Projected repulsion in Br²⁶⁺

In atomic units and in the continuum, nine electrons around a fixed charge 35 have H = Σ (pᵢ²/2 − 35/rᵢ) + Σ 1/rᵢⱼ, with 36 pairs. Bound the lowest energy E with 5 spins up and 4 down.

Final and intermediate bounds are rounded outwards (lower ones down, upper ones up). Gaps come from the printed bounds.

1. Bare shells. Without repulsion, E ≥ −(1225/2)·(2 + 7/4) = −18375/8 ≥ −2296.9, and the next bare level is 6125/72 higher.

2. One projection. By convexity and Σ rᵢⱼ² ≤ 9Σ rᵢ², the repulsion V is at least 36^(3/2)/√(9Σ rᵢ²). For nuclear charge Z, Z²⟨r²⟩ is 3, 42 and 30 in 1s, 2s and 2p, so the bare ground states have Z²⟨Σ rᵢ²⟩ ≤ 2·3 + 2·42 + 5·30 = 240. By Cauchy–Schwarz, V is at least their projector times a credit of 1/max⟨1/V⟩ (Bazley), which lifts them and leaves the next level in place. The credit is at least 35·36^(3/2)/√(9·240) ≥ 162.6, so E ≥ −18375/8 + min(162.6, 6125/72) = −79625/36 ≥ −2211.9.

3. Projections pair by pair. By Cauchy–Schwarz, 1/r₁₂ is at least the inverse of r₁₂'s matrix on the pair states with n ≤ 2, and zero on the rest. In each block of spin, angular momentum and parity, the elements of Zr₁₂ between the configurations named are at most, in magnitude,
¹S (1s², 1s2s, 2s², 2p²): [2.19, 0.64, 0.05, 0.24; 0.64, 6.18, 0.28, 0.84; 0.05, 0.28, 8.47, 1.89; 0.24, 0.84, 1.89, 6.84]
¹Pᵒ (1s2p, 2s2p): [5.11, 0.12; 0.12, 6.73]
¹Dᵉ (2p²): [7.07]
³S (1s2s): [6.27]
³Pᵉ (2p²): [7.22]
³Pᵒ (1s2p, 2s2p): [5.39, 0.57; 0.57, 8.91]
Each matrix is below the diagonal of its row sums, whose largest values are 3.12 for 1s², 7.94 for 1s2s, 5.96 for 1s2p, 10.69 for 2s², 9.48 for 2s2p and 9.81 for 2p². Inverting, each such pair repels by at least Z over that number.

4. Occupation numbers. The pairs repel by at least 11.21 (1s²), 4.408 (1s2s), 5.872 (1s2p), 3.274 (2s²), 3.691 (2s2p) and 3.567 (2p²). Any electron outside n ≤ 2 has at least −1225/18 and is given no repulsion. So H is at least a function of the 1s, 2s and 2p occupations, and E is at least its minimum over those that the spins allow. The four lowest of the 62 choices are
1s² 2s² 2p⁵: −2·(1225/2) − 7·(1225/8) + 11.21 + 4·4.408 + 10·5.872 + 3.274 + 10·3.691 + 10·3.567 ≥ −2133.5
1s² 2s¹ 2p⁶: −2·(1225/2) − 7·(1225/8) + 11.21 + 2·4.408 + 12·5.872 + 6·3.691 + 15·3.567 ≥ −2130.8
1s² 2s² 2p⁴ with 1 at n ≥ 3: −2·(1225/2) − 6·(1225/8) − 1225/18 + 11.21 + 4·4.408 + 8·5.872 + 3.274 + 8·3.691 + 6·3.567 ≥ −2081.8
1s² 2s¹ 2p⁵ with 1 at n ≥ 3: −2·(1225/2) − 6·(1225/8) − 1225/18 + 11.21 + 2·4.408 + 10·5.872 + 5·3.691 + 10·3.567 ≥ −2079.0
So E ≥ −2133.5.

5. A determinant's repulsion. Fill 1s 2s 2p₁ 2p₀ 2p₋₁ with spin up and 1s 2s 2p₁ 2p₀ with spin down, all hydrogenic with charge ζ. In Slater integrals, ⟨V⟩ is
F⁰(1s,1s) + 10F⁰(1s,2p) + 4F⁰(1s,2s) + 10F⁰(2p,2p) + 10F⁰(2p,2s) + F⁰(2s,2s) − 0.8F²(2p,2p) − 2G⁰(1s,2s) − (5/3)G¹(1s,2p) − (5/3)G¹(2p,2s),
or ζ times 5/8 + 10·(59/243) + 4·(17/81) + 10·(93/512) + 10·(83/512) + 77/512 − 0.8·(45/512) − 2·(16/729) − (5/3)(112/2187) − (5/3)(45/512) ≤ 7.13434.

6. The upper bound. ⟨H⟩ ≤ (15/8)ζ² − 124.11566ζ, and ζ ≈ 33.10 gives E ≤ −124.11566²/(15/2) ≤ −2053.9.

Result: −2133.5 ≤ E ≤ −2053.9. Relative to the trial energy's rise above step 1, 243, the gaps are 65.0% (one projection) and 32.8% (pair projections).

Second case. Projected repulsion in Pd³⁷⁺. Nine electrons around a fixed charge 46 have H = Σ (pᵢ²/2 − 46/rᵢ) + Σ 1/rᵢⱼ, with 36 pairs.

1. Bare shells. Without repulsion, E ≥ −1058·(2 + 7/4) = −3967.5, and the next bare level is 2645/18 higher.

2. One projection. The credit is at least 46·36^(3/2)/√(9·240) ≥ 213.7, so E ≥ −7935/2 + min(213.7, 2645/18) = −34385/9 ≥ −3820.6.

3. Projections pair by pair. As in the last case.

4. Occupation numbers. The pairs repel by at least 14.74 (1s²), 5.793 (1s2s), 7.718 (1s2p), 4.303 (2s²), 4.852 (2s2p) and 4.689 (2p²). Any electron outside n ≤ 2 has at least −1058/9 and is given no repulsion. The four lowest of the 62 choices are
1s² 2s² 2p⁵: −2·1058 − 7·(529/2) + 14.74 + 4·5.793 + 10·7.718 + 4.303 + 10·4.852 + 10·4.689 ≥ −3752.7
1s² 2s¹ 2p⁶: −2·1058 − 7·(529/2) + 14.74 + 2·5.793 + 12·7.718 + 6·4.852 + 15·4.689 ≥ −3749.2
1s² 2s² 2p⁴ with 1 at n ≥ 3: −2·1058 − 6·(529/2) − 1058/9 + 14.74 + 4·5.793 + 8·7.718 + 4.303 + 8·4.852 + 6·4.689 ≥ −3649.7
1s² 2s¹ 2p⁵ with 1 at n ≥ 3: −2·1058 − 6·(529/2) − 1058/9 + 14.74 + 2·5.793 + 10·7.718 + 5·4.852 + 10·4.689 ≥ −3645.9
So E ≥ −3752.7.

5. A determinant's repulsion. As in the last case.

6. The upper bound. ⟨H⟩ ≤ (15/8)ζ² − 165.36566ζ, and ζ ≈ 44.10 gives E ≤ −165.36566²/(15/2) ≤ −3646.1.

Result: −3752.7 ≤ E ≤ −3646.1. Relative to the trial energy's rise above step 1, 321.4, the gaps are 54.3% (one projection) and 33.2% (pair projections).

Third case. Projected repulsion in Sn⁴¹⁺. Nine electrons around a fixed charge 50 have H = Σ (pᵢ²/2 − 50/rᵢ) + Σ 1/rᵢⱼ, with 36 pairs.

1. Bare shells. Without repulsion, E ≥ −1250·(2 + 7/4) = −4687.5, and the next bare level is 3125/18 higher.

2. One projection. The credit is at least 50·36^(3/2)/√(9·240) ≥ 232.3, so E ≥ −9375/2 + min(232.3, 3125/18) = −40625/9 ≥ −4513.9.

3. Projections pair by pair. As in the last case.

4. Occupation numbers. The pairs repel by at least 16.02 (1s²), 6.297 (1s2s), 8.389 (1s2p), 4.677 (2s²), 5.274 (2s2p) and 5.096 (2p²). Any electron outside n ≤ 2 has at least −1250/9 and is given no repulsion. The four lowest of the 62 choices are
1s² 2s² 2p⁵: −2·1250 − 7·(625/2) + 16.02 + 4·6.297 + 10·8.389 + 4.677 + 10·5.274 + 10·5.096 ≥ −4454.1
1s² 2s¹ 2p⁶: −2·1250 − 7·(625/2) + 16.02 + 2·6.297 + 12·8.389 + 6·5.274 + 15·5.096 ≥ −4450.2
1s² 2s² 2p⁴ with 1 at n ≥ 3: −2·1250 − 6·(625/2) − 1250/9 + 16.02 + 4·6.297 + 8·8.389 + 4.677 + 8·5.274 + 6·5.096 ≥ −4328.2
1s² 2s¹ 2p⁵ with 1 at n ≥ 3: −2·1250 − 6·(625/2) − 1250/9 + 16.02 + 2·6.297 + 10·8.389 + 5·5.274 + 10·5.096 ≥ −4324.1
So E ≥ −4454.1.

5. A determinant's repulsion. As in the last case.

6. The upper bound. ⟨H⟩ ≤ (15/8)ζ² − 180.36566ζ, and ζ ≈ 48.10 gives E ≤ −180.36566²/(15/2) ≤ −4337.5.

Result: −4454.1 ≤ E ≤ −4337.5. Relative to the trial energy's rise above step 1, 350, the gaps are 50.4% (one projection) and 33.3% (pair projections).